Zero-range trimers of two identical ²³Na bosons and one ⁶Li atom

Two identical ²³Na bosons and one ⁶Li atom are at rest in the continuum, with orbital angular momentum L = 0. Units are such that ħ²/2m = 6/23 and 1. The ²³Na–⁶Li pairs alone have zero-range s-wave forces, which act only while the third particle's wave number q is below Λ = 1. The scattering length is a = −20, −200, −3000, ∞, 1000, 100 or 20. Enclose the trimers' energies E = −B.

Bounds and ranges are rounded outwards (lower ends down, upper ends up), with λ rounded up. Percentage excesses and successive ratios come from the printed bounds.

Counting levels. Below the dimer threshold, the number of levels under −B equals the number of eigenvalues above 1 of the Skorniakov–Ter-Martirosian kernel K(q, q′) on 0 < q < Λ (Birman–Schwinger). With k = ħ²/2m, a pair ij and its spectator l have kinetic energy κp² + νq², where κ = kᵢ + kⱼ and ν = kₗ + kᵢkⱼ/κ, and d(q) is the pair's inverse scattering amplitude. Passing a particle k from a pair κ to a pair κ′ contributes w/(π sin φ) times the Legendre function Q₀(z) = artanh(1/z), where sin φ = k/√(κκ′) and w counts the exchanges:
²³Na–⁶Li has κ = 29/23 and ν ≈ 0.4678, so d(q) = √(0.3710q² + (23/29)B) − 1/a;
w = 1 and sin φ ≈ 0.7931 give K ≈ 0.4013 Q₀[((29/23)q² + (29/23)q′² + B)/(2qq′)]/√(d(q) d(q′)).
These decimals are rounded, and everything is calculated from the unrounded κ, ν and sin φ.

Scale invariance. At B = 1/a = 0 and without the cut-off, K multiplies q^(is − 1/2) by 2w sinh(φs)/[s sin 2φ cosh(πs/2)]. At s = 0 and φ ≈ 0.91589 this becomes 2wφ/sin 2φ, which is at most λ = 1.896. It falls to 1 at s₀ ∈ [0.87607, 0.87608], so when every a is infinite there is an Efimov tower, with energy ratios tending to exp(2π/s₀) ≈ 1302. Since Q₀ is positive and falls as B grows, Schur's test rules out levels below −B if d(q) ≥ λq√(ν/κ) for all q < Λ. Take a = 100, where the threshold is at B ≈ 0.0001261. The worst q is Λ, so B ≤ κ(λΛ√(ν/κ) + 1/a)² − νΛ² ≤ 1.25.

Sharper tests. A trace of K² or K⁴ below 1 also excludes levels. For two-sided bounds, K is interpolated at n Gauss points on each of about 7 panels (more at shallower depths). Analyticity bounds the error in the Hilbert–Schmidt norm by a δ ∝ 3⁻ⁿ, and no eigenvalue moves by more. For the lowest level:
test | B ≥ | B ≤ | its excess over the best lower bound | time
Schur's test | – | 1.25 | 11777% | <0.01 s
tr K² < 1 | – | 0.0133 | 26% | 0.04 s
tr K⁴ < 1 | – | 0.010645 | 1.1% | 0.04 s
n = 7, δ ≈ 0.13 | 0.0014 | 0.027 | 157% | 0.07 s
n = 10, δ ≈ 0.0050 | 0.0101 | 0.0110 | 4.5% | 0.06 s
n = 14, δ ≈ 6.1×10⁻⁵ | 0.010519 | 0.010529 | 0.046% | 0.07 s
n = 19, δ ≈ 2.5×10⁻⁷ | 0.01052411 | 0.01052419 | 0.00076% | 0.09 s
At that level K's largest eigenvalues in size are about 1.000, 0.299, 0.095, 0.033 and 0.012; all but the 1 are slack in the traces. As the depth below threshold shrinks, the three highest eigenvalues rise (uncertified; the trace runs over all, unrounded):
depth | first | second | third | tr K²
1 | 0.1228 | 0.00409 | 0.00019 | 0.01509
0.1 | 0.5412 | 0.0824 | 0.0155 | 0.2999
0.01 | 1.007 | 0.3031 | 0.0968 | 1.117
0.001 | 1.375 | 0.6023 | 0.2515 | 2.334
0.0001 | 1.780 | 0.9572 | 0.4636 | 4.371
1×10⁻⁶ | 3.024 | 1.394 | 0.7455 | 11.85
1×10⁻⁸ | 3.452 | 1.458 | 0.7922 | 14.91

The spectrum, with n = 19 (14 for the last column) and up to five levels. Depths are measured from the threshold.
a | threshold B | depths of the levels | any other is shallower than
−20 | 0 | none found | 5×10⁻¹²
−200 | 0 | [0.006527, 0.006528] | 5×10⁻¹²
−3000 | 0 | [0.007704, 0.007705]; [3.626×10⁻⁶, 3.627×10⁻⁶] | 5×10⁻¹²
∞ | 0 | [0.0077912, 0.0077914]; [5.9330×10⁻⁶, 5.9333×10⁻⁶]; [4.5555×10⁻⁹, 4.5559×10⁻⁹] | 5×10⁻¹²
1000 | 1.261×10⁻⁶ | [0.008051, 0.008052]; [1.357×10⁻⁵, 1.358×10⁻⁵]; [1.038×10⁻⁷, 1.039×10⁻⁷] | 1×10⁻¹⁰
100 | 0.0001261 | [0.01039, 0.01040]; [7.617×10⁻⁵, 7.618×10⁻⁵] | 1×10⁻⁸
20 | 0.003152 | [0.02079, 0.02080]; [0.0001011, 0.0001012] | 3×10⁻⁷
At a = ∞ successive ratios lie in [1313, 1314] and [1302, 1303], against the limit of about 1302. At a = −200 and −3000 the trimer is Borromean, as no pair binds.